He with a screening length of 10: a lower bound from the local energy, built term by term

Electrons 1 and 2 move around a fixed nucleus of charge 2. Their distances from it are a and b, and from each other u, and ∇ acts on the coordinates of both. A plasma screens each interaction over a length of 10. E is the ground-state energy. In atomic units
  H = −∇²/2 + V, with V = −2 exp(−0.1a)/a − 2 exp(−0.1b)/b + exp(−0.1u)/u.
A large variational calculation gives E ≈ −2.61485 (computed). The task is to prove a lower bound without a basis set.

For x ≥ 0, 1 − 2x/(2 + x) ≤ exp(−x) ≤ 1 − 12x/(12 + 6x + x²). So for lower bounds V may be replaced by the smaller, rational
  V = −2/a − 2/b + 1/u + 240/(1200 + 60a + a²) + 240/(1200 + 60b + b²) − 2/(20 + u).
The configurations are |a − b| ≤ u ≤ a + b. The cosines of the triangle's angles at 1, 2 and the nucleus are c₁ = (a² + u² − b²)/(2au), c₂ = (b² + u² − a²)/(2bu) and c = (a² + b² − u²)/(2ab). The lowest state is unique and has no nodes, so it is a function of a, b and u that is symmetric in a and b. With Δ = ∇²,
  |∇a|² = 1, |∇b|² = 1, |∇u|² = 2, ∇a·∇b = 0, ∇a·∇u = c₁, ∇b·∇u = c₂, Δa = 2/a, Δb = 2/b, Δu = 4/u.

The local energy of φ = exp(−S) is
  W = Hφ/φ = V + ΔS/2 − |∇S|²/2.
For any state ψ of this form, integration by parts gives ⟨ψ|H − W|ψ⟩ = ∫|∇ψ − ψ∇φ/φ|²/2 ≥ 0, so E ≥ inf W (Barta's inequality). Here S must be finite inside the region. It may have cusps, but no kink across a surface, which would add a delta function to W. W is concave in the coefficients of S, so optimizing them is a convex problem with one constraint for each configuration, and only a few constraints are active. Adding a multiple of f to S changes W at the rate Δf/2 − ∇S·∇f. It can raise the best bound by at most its coefficient times the sum of these rates, weighted by the active constraints' Lagrange multipliers. Limits are for ε → 0⁺. Where W diverges, the constraint is that its leading coefficient is not negative, and the rates are those of that coefficient. The rates use the printed coefficients. Multipliers and optimized values are only computed. The multipliers add up to 1, apart from those where W diverges, and negligible ones are left out. “Proved” means that W ≥ the bound, with its denominators cleared, was verified rigorously for all configurations by Bernstein subdivision. Proved bounds are rounded down, and the gaps and their percentages come from the bounds and E as printed.

Start with S = α(a + b) + βu, for which
  W = (α − 2)/a + (α − 2)/b + (2β + 1)/u − α² − β² − αβc₁ − αβc₂ + 240/(1200 + 60a + a²) + 240/(1200 + 60b + b²) − 2/(20 + u).
With β = 0 and α = 2, E ≥ −4.01 is proved, which leaves a gap of 1.4 to the computed E.
At the optimum, the active constraints are:
  (1) a = 2/ε, b = 1/ε, u = 1/ε (both far away, in line on the same side of the nucleus): W → −α² − β², multiplier 0.996
  (2) a = 1500, b = 1500, u = 3000 (in line on opposite sides of the nucleus): multiplier 0.004
  (3) a = 1 + ε, b = ε, u = 1 (electron 2 at the nucleus, in line on the same side of the nucleus): εW → α − 2, multiplier 4
Constraint (2) lies on a = 0.5u, b = 0.5u, where
  W = (4α + 2β − 7)/u − (α + β)² + 480/(1200 + 30u + 0.25u²) − 2/(20 + u).

Each new term comes from a scan of simple ones, with constants sized from the variational wave function. Every candidate in turn is added, with all the coefficients roughly optimized, and one is picked by how much of the gap it closes, with a penalty for a long Δf. The other candidates shown are sampled afterwards, favouring those that gain, but leaving out any that beat it or nearly tie. Pairs of the candidates shown are tried too, though some may be skipped. A pair is kept only if it looks clearly better than those tried that include the term picked and have no tiny coefficient. The search also tries dropping a term that it added earlier, or changing any constant in it. These tries are reported only when they are adopted.

Round 1. About 120 candidates are tried for a term γf, including these:
  f = (a − u)²/(1 + a + u)² + (b − u)²/(1 + b + u)².
  f = (b − u)/(3 + a) + (a − u)/(3 + b), Δf = 2/(b(3 + a)) − 4/(u(3 + a)) − 2(b − u)/(a(3 + a)²) + 2c₁/(3 + a)² + 2(b − u)/(3 + a)³ + 2/(a(3 + b)) − 4/(u(3 + b)) − 2(a − u)/(b(3 + b)²) + 2c₂/(3 + b)² + 2(a − u)/(3 + b)³.
  f = ln(0.3 + a) + ln(0.3 + b), Δf = 2/(a(0.3 + a)) − 1/(0.3 + a)² + 2/(b(0.3 + b)) − 1/(0.3 + b)².
  f = b²/(a + u) + a²/(b + u), Δf = 6/(a + u) − 2b²/(a(a + u)²) − 4b²/(u(a + u)²) − 4bc₂/(a + u)² + 2b²(3 + 2c₁)/(a + u)³ + 6/(b + u) − 2a²/(b(b + u)²) − 4a²/(u(b + u)²) − 4ac₁/(b + u)² + 2a²(3 + 2c₂)/(b + u)³.
  f = ln(3 + a) + ln(3 + b), Δf = 2/(a(3 + a)) − 1/(3 + a)² + 2/(b(3 + b)) − 1/(3 + b)².
  f = u², Δf = 12. It makes ε²W → −4γ² at a = 1/ε + 1, b = 1, u = 1/ε, so γ = 0.
With all the coefficients optimized again:
  f | rates at (1), (2), (3) | weighted sum | best γ | bound
  (a − u)²/(1 + a + u)² + (b − u)²/(1 + b + u)² | 0, −0.00000013, −0.75 | −3.0 | no gain (meaning under about 1% of what is left to gain)
  (b − u)/(3 + a) + (a − u)/(3 + b) | 0, 0.0000062, 0.25 | 1.0 | no gain
  ln(0.3 + a) + ln(0.3 + b) | 0, −0.0027, 3.3 | 13 | 0.40 | −3.28
  b²/(a + u) + a²/(b + u) | −3.1, −1.3, −1 | −7.1 | −0.12 | −3.46
  ln(3 + a) + ln(3 + b) | 0, −0.0027, 0.33 | 1.3 | 4.0 | −2.98
Keep ln(3 + a) + ln(3 + b), so that S = α(a + b) + βu + γ(ln(3 + a) + ln(3 + b)).
With γ = 4, β = −0.07 and α = 0.76, E ≥ −2.99 is proved, which leaves a gap of 0.38.
At the optimum, the active constraints are:
  (1) a = 2.03, b = 0.28, u = 1.75 (in line on the same side of the nucleus): multiplier 0.56
  (2) a = 0.71, b = 0.64, u = 1.35 (in line on opposite sides of the nucleus): multiplier 0.44
Constraint (1) lies on a = b + ℓ, u = ℓ for some ℓ, where
  W = (α − 2)/b + (2β + 1)/ℓ + 240/(1200 + 60b + 60ℓ + b² + 2bℓ + ℓ²) + 240/(1200 + 60b + b²) − 2/(20 + ℓ) + γ/(b(3 + b)) − γ/(2(3 + b)²) + γ/((3 + b + ℓ)(b + ℓ)) − γ/(2(3 + b + ℓ)²) + (α − 2)/(b + ℓ) − (α + β + γ/(3 + b + ℓ))²/2 − (α − β + γ/(3 + b))²/2.

Round 2. About 120 candidates are tried for a term δf, including these:
  f = ab/(a + b + u), Δf = 2a/(b(a + b + u)) + 2b/(a(a + b + u)) − 2a(2 + c₂)/(a + b + u)² − 4ab/(u(a + b + u)²) − 2b(2 + c₁)/(a + b + u)² + 4ab(2 + c₁ + c₂)/(a + b + u)³.
  f = au/(10 + a + b + u) + bu/(10 + a + b + u).
  f = (a − b)²/(0.5 + u), Δf = 4(a − b)/(a(0.5 + u)) − 4(a − b)/(b(0.5 + u)) + 4/(0.5 + u) − 4(a − b)²/(u(0.5 + u)²) + 4(a − b)(c₂ − c₁)/(0.5 + u)² + 4(a − b)²/(0.5 + u)³.
  f = ln(5 + a + b), Δf = 2/(a(5 + a + b)) + 2/(b(5 + a + b)) − 2/(5 + a + b)².
  f = (a − b)²/(5 + u), Δf = 4(a − b)/(a(5 + u)) − 4(a − b)/(b(5 + u)) + 4/(5 + u) − 4(a − b)²/(u(5 + u)²) + 4(a − b)(c₂ − c₁)/(5 + u)² + 4(a − b)²/(5 + u)³.
  f = ln(2 + a + b), Δf = 2/(a(2 + a + b)) + 2/(b(2 + a + b)) − 2/(2 + a + b)².
With all the coefficients optimized again:
  f | rates at (1), (2) | weighted sum | best δ | bound
  ab/(a + b + u) | 0.62, −0.16 | 0.28 | 0.60 | −2.87
  au/(10 + a + b + u) + bu/(10 + a + b + u) | 0.27, −0.16 | 0.081 | 1.4 | −2.92
  (a − b)²/(0.5 + u) | −4.9, 1.1 | −2.3 | −0.10 | −2.82
  ln(5 + a + b) | 0.054, −0.12 | −0.023 | −3.1 | −2.92
  (a − b)²/(5 + u) | −1.3, 0.31 | −0.59 | −0.25 | −2.87
  ln(2 + a + b) | 0.069, −0.26 | −0.076 | −0.61 | −2.94
Keep (a − b)²/(0.5 + u), so that S = α(a + b) + βu + γ(ln(3 + a) + ln(3 + b)) + δ(a − b)²/(0.5 + u).
With δ = −0.1, γ = 2.5, β = −0.16 and α = 1.17, E ≥ −2.83 is proved, which leaves a gap of 0.22.
At the optimum, the active constraints are:
  (1) a = 1.56, b = 0.47, u = 1.41 (63° apart as seen from the nucleus): multiplier 0.71
  (2) a = 0.61, b = 0.61, u = 1.09 (127° apart as seen from the nucleus): multiplier 0.29
  (3) a = ε + ε², b = ε², u = ε (both at the nucleus, in line on the same side of the nucleus): ε²W → α + γ/3 − 2, multiplier 0.59
Constraint (2) lies on a = b, where
  W = −β²(4b² − u²)/(4b²) + 2(α − 2)/b + (2β + 1)/u + 2δ/(0.5 + u) + 480/(1200 + 60b + b²) − 2/(20 + u) + 2γ/(b(3 + b)) − γ/(3 + b)² − (α + 0.5βu/b + γ/(3 + b))².

Round 3. About 110 candidates are tried for a term ηf, including these:
  f = ab/(1 + a + b + u), Δf = 2a/(b(1 + a + b + u)) + 2b/(a(1 + a + b + u)) − 2a(2 + c₂)/(1 + a + b + u)² − 4ab/(u(1 + a + b + u)²) − 2b(2 + c₁)/(1 + a + b + u)² + 4ab(2 + c₁ + c₂)/(1 + a + b + u)³.
  f = au/(1 + a + u) + bu/(1 + b + u).
  f = ln(1 + a + b + u), Δf = 2/(a(1 + a + b + u)) + 2/(b(1 + a + b + u)) + 4/(u(1 + a + b + u)) − 2(2 + c₁ + c₂)/(1 + a + b + u)².
  f = ln(1 + (a − b)²), Δf = 4(a − b)/(a(1 + (a − b)²)) − 4(a − b)/(b(1 + (a − b)²)) + 4/(1 + (a − b)²) − 8(a − b)²/(1 + (a − b)²)².
  f = abu/(1 + a + b + u)².
  f = u²/(2 + u), Δf = 12/(2 + u) − 12u/(2 + u)² + 4u²/(2 + u)³.
With all the coefficients optimized again:
  f | rates at (1), (2), (3) | weighted sum | best η | bound
  ab/(1 + a + b + u) | −0.11, −0.12, 0 | −0.11 | −0.90 | −2.744
  au/(1 + a + u) + bu/(1 + b + u) | −0.26, −0.43, 0 | −0.31 | −0.19 | −2.769
  ln(1 + a + b + u) | −0.20, −0.75, 1 | 0.23 | 0.10 | −2.802
  ln(1 + (a − b)²) | −1.0, 2, 0 | −0.13 | no gain
  abu/(1 + a + b + u)² | −0.057, −0.060, 0 | −0.058 | −1.3 | −2.755
  u²/(2 + u) | 0.52, −0.41, 0 | 0.25 | 0.40 | −2.731
Keep u²/(2 + u), so that S = α(a + b) + βu + γ(ln(3 + a) + ln(3 + b)) + δ(a − b)²/(0.5 + u) + ηu²/(2 + u).
With η = 0.4, δ = −0.12, γ = 2.8, β = −0.43 and α = 1.07, E ≥ −2.734 is proved, which leaves a gap of 0.12.
At the optimum, the active constraints are:
  (1) a = 1.55, b = 0.5, u = 1.67 (95° apart as seen from the nucleus): multiplier 0.7
  (2) a = 0.89, b = 0.34, u = 0.6 (25° apart as seen from the nucleus): multiplier 0.2
  (3) a = 0.9, b = 0.7, u = 1.6 (in line on opposite sides of the nucleus): multiplier 0.1
  (4) a = ε + ε², b = ε², u = ε (both at the nucleus, in line on the same side of the nucleus): ε²W → α + γ/3 − 2, multiplier 0.53

Round 4. About 100 candidates are tried for a term ζf, including these:
  f = (a − b)²/(2 + a + b)³, Δf = 4(a − b)/(a(2 + a + b)³) − 4(a − b)/(b(2 + a + b)³) + 4/(2 + a + b)³ − 6(a − b)²/(a(2 + a + b)⁴) − 6(a − b)²/(b(2 + a + b)⁴) + 24(a − b)²/(2 + a + b)⁵.
  f = au/(2 + a + u)² + bu/(2 + b + u)².
  f = a²/(0.3 + a) + b²/(0.3 + b), Δf = 6/(0.3 + a) − 6a/(0.3 + a)² + 2a²/(0.3 + a)³ + 6/(0.3 + b) − 6b/(0.3 + b)² + 2b²/(0.3 + b)³.
  f = ln(3 + u²), Δf = 12/(3 + u²) − 8u²/(3 + u²)².
  f = ln(0.5 + a + b), Δf = 2/(a(0.5 + a + b)) + 2/(b(0.5 + a + b)) − 2/(0.5 + a + b)².
  f = ln(0.3 + a) + ln(0.3 + b).
With all the coefficients optimized again:
  f | rates at (1), (2), (3), (4) | weighted sum | best ζ | bound
  (a − b)²/(2 + a + b)³ | 0.024, 0.032, 0.042, 0 | 0.027 | 1.9 | −2.685
  au/(2 + a + u)² + bu/(2 + b + u)² | −0.10, 0.13, −0.14, 0 | −0.058 | −0.91 | −2.697
  a²/(0.3 + a) + b²/(0.3 + b) | −0.55, 0.67, −0.57, 0 | −0.31 | −0.087 | −2.716
  ln(3 + u²) | −0.458, 1.81, −1.16, 0 | −0.075 | no gain
  ln(0.5 + a + b) | −0.45, −0.096, −0.59, 2 | 0.67 | 0.064 | −2.704
  ln(0.3 + a) + ln(0.3 + b) | −1.3, −0.70, −1.5, 3.3 | 0.55 | 0.030 | −2.722
Keep (a − b)²/(2 + a + b)³, so that S = α(a + b) + βu + γ(ln(3 + a) + ln(3 + b)) + δ(a − b)²/(0.5 + u) + ηu²/(2 + u) + ζ(a − b)²/(2 + a + b)³.
With ζ = 1.9, η = 0.404, δ = −0.16, γ = 2.7, β = −0.448 and α = 1.102, E ≥ −2.687 is proved, which leaves a gap of 0.072.

So far, S = 1.102(a + b) − 0.448u + 2.7(ln(3 + a) + ln(3 + b)) − 0.16(a − b)²/(0.5 + u) + 0.404u²/(2 + u) + 1.9(a − b)²/(2 + a + b)³
gives E ≥ −2.687. The gap is 5.2% of the first one. Optimized, all the terms give −2.685, and leaving out one that was added earlier would give:
  without ln(3 + a) + ln(3 + b): −4.01
  without (a − b)²/(0.5 + u): −2.87
  without u²/(2 + u): −2.776

The search went further. Those steps are left out, as each gained little or was not proved, but they did lead to a better bound. The best one proved is E ≥ −2.679, which leaves a gap of 0.064, and comes from
  S = 1.1(a + b) − 0.441u + 2.7(ln(3 + a) + ln(3 + b)) − 0.153(a − b)²/(0.5 + u) + 0.4u²/(2 + u) + 1.9(a − b)²/(2 + a + b)³ − 0.01 ln(1 + (a − b)²).